Certified bond orders and spin densities of the cation of acrolein in the Hubbard model

The neutral parent is C₃H₄O, with the SMILES C=CC=O. Its four heavy atoms, numbered in that order, have one π orbital each, and the three bonds are 1–2–3–4. The Hamiltonian is H = −t Σ hᵢⱼ + Σ εᵢnᵢ + U Σ nᵢ↑nᵢ↓, where hᵢⱼ = Σσ (c†ᵢσ cⱼσ + h.c.) hops along a bond. Here t = 1 and U = 1.5, so energies are in units of t. The site energy εᵢ is −1 on oxygen 4, and 0 elsewhere.

Consider the lowest state of this finite lattice model with three π electrons and total spin S = Sᶻ = 1/2, or the equal mixture if there are several. We bound its expectation values of 12 local operators X, such as h₃₄, Sᶻ₄, n₁↑n₁↓ and S₃·S₄. A bond's order is ⟨hᵢⱼ⟩/2.

Bounds are rounded outwards (lower ones down, upper ones up, after a tiny safety margin that can shift even round values). Ratios and percentages come from the printed numbers.

The Hückel levels are −1.879, −1, 0.347 and 1.532, so three free electrons leave an open shell, with one in the orbital at −1. Atom by atom, the frontier orbital is (0.58, 0.58, 0, −0.58) at −1. A numerical eigenvector of spin 1/2 over 24 determinants shows that the lowest doublet has ⟨H⟩ ≤ −4.0859, against −3.9880 for the best determinant found, a correlation energy of 0.0979. So that doublet's ⟨X⟩ lies between the least and greatest values over all moments that obey its ceiling on ⟨H⟩, make ⟨A†B⟩ a positive semidefinite matrix, and have ⟨A†Z⟩ = 0 for Z = Σnᵢ − 3 and the total Sᶻ − 1/2 and S⁺. Operators that lead to an impossible sector are set to annihilate the state. A and B run over 1, cᵢσ, nᵢ, nᵢ↑nᵢ↓, cᵢ↑cᵢ↓ and the spins Sᵢ and the families below, together with adjoints, spin-rotated images and i ↔ j.

level | added | moments | ⟨H⟩ ≥ | room under the ceiling | room/correlation energy | seconds for all X
1 | nᵢ↓cᵢ↑ on the 4 atoms | 126 | −4.1555 | 0.0696 | 71% | 1
2 | Sᶻᵢcⱼ↑ + S⁻ᵢcⱼ↓ on the 3 bonds | 200 | −4.1009 | 0.0150 | 15% | 2.1
3 | Sᶻᵢcₖ↑ + S⁻ᵢcₖ↓ on the 2 pairs i, k two bonds apart; c†c and cc on all 6 pairs (the D, Q and G conditions) | 356 | −4.0861 | 0.0002 | 0.20% | 7.7
4 | stationarity conditions, ⟨[H, A†B]⟩ = 0, true of any eigenstate, for A and B of the form cᵢ↑ or nᵢ↓cᵢ↑ | 368 | −4.0861 | 0.0002 | 0.20% | 7.2

Each end of each interval on ⟨X⟩ has its own verified certificate.

X | free electrons | level 1 | level 2 | level 3 | level 4 | trial state
h₁₂ | 1.058 | [0.92, 1.45] | [1.04, 1.28] | [1.1479, 1.1729] | [1.1602, 1.1605] | 1.1604
h₂₃ | 0.990 | [0.71, 1.30] | [0.90, 1.19] | [1.0270, 1.0571] | [1.0418, 1.0422] | 1.0421
h₃₄ | 1.516 | [0.98, 1.66] | [1.21, 1.55] | [1.3790, 1.4151] | [1.3969, 1.3973] | 1.3972
h₃₄ − h₂₃ | 0.526 | [−0.25, 0.89] | [0.06, 0.62] | [0.3248, 0.3854] | [0.3548, 0.3553] | 0.3551
Sᶻ₁ | 0.167 | [0.03, 0.31] | [0.129, 0.252] | [0.1874, 0.1996] | [0.1934, 0.1936] | 0.1935
Sᶻ₂ | 0.167 | [−0.04, 0.23] | [0.055, 0.171] | [0.1075, 0.1184] | [0.1129, 0.1130] | 0.1129
Sᶻ₃ | 0.000 | [−0.14, 0.13] | [−0.075, 0.027] | [−0.0356, −0.0295] | [−0.0327, −0.0325] | −0.0326
Sᶻ₄ | 0.167 | [0.04, 0.37] | [0.140, 0.293] | [0.2186, 0.2337] | [0.2260, 0.2263] | 0.2262
n₁↑n₁↓ | 0.020 | [−0.001, 0.074] | [0.005, 0.046] | [0.0203, 0.0248] | [0.0224, 0.0225] | 0.0225
n₄↑n₄↓ | 0.329 | [0.02, 0.27] | [0.092, 0.214] | [0.1474, 0.1607] | [0.1539, 0.1541] | 0.1540
S₁·S₂ | −0.063 | [−0.38, 0.38] | [−0.177, −0.065] | [−0.1230, −0.1111] | [−0.1171, −0.1169] | −0.1170
S₃·S₄ | −0.216 | [−0.48, 0.38] | [−0.344, −0.205] | [−0.2823, −0.2674] | [−0.2750, −0.2747] | −0.2748

Level 2 proves that bond 3–4 has a higher order than 2–3. Level 3 proves that the interaction lowers ⟨S₃·S₄⟩ and that the spin density on atom 3 is negative. Subtracting level 4's intervals of h₃₄ and h₂₃ would give [0.3547, 0.3555], 1.60 times as wide as bounding the difference itself.

A worse trial state raises the ceiling. At level 3 the interval for h₂₃ then grows like this:

ceiling raised by | room | interval | width/√room
0 | 0.0002 | [1.0270, 1.0571] | 2.1
0.0002 | 0.0004 | [1.0197, 1.0642] | 2.2
0.0005 | 0.0007 | [1.0119, 1.0719] | 2.3
0.003 | 0.0032 | [0.9760, 1.1064] | 2.3

From the first row to the third, the width goes as the room to the power 0.55, near the ½ expected if the least energy at fixed ⟨X⟩ is quadratic in ⟨X⟩.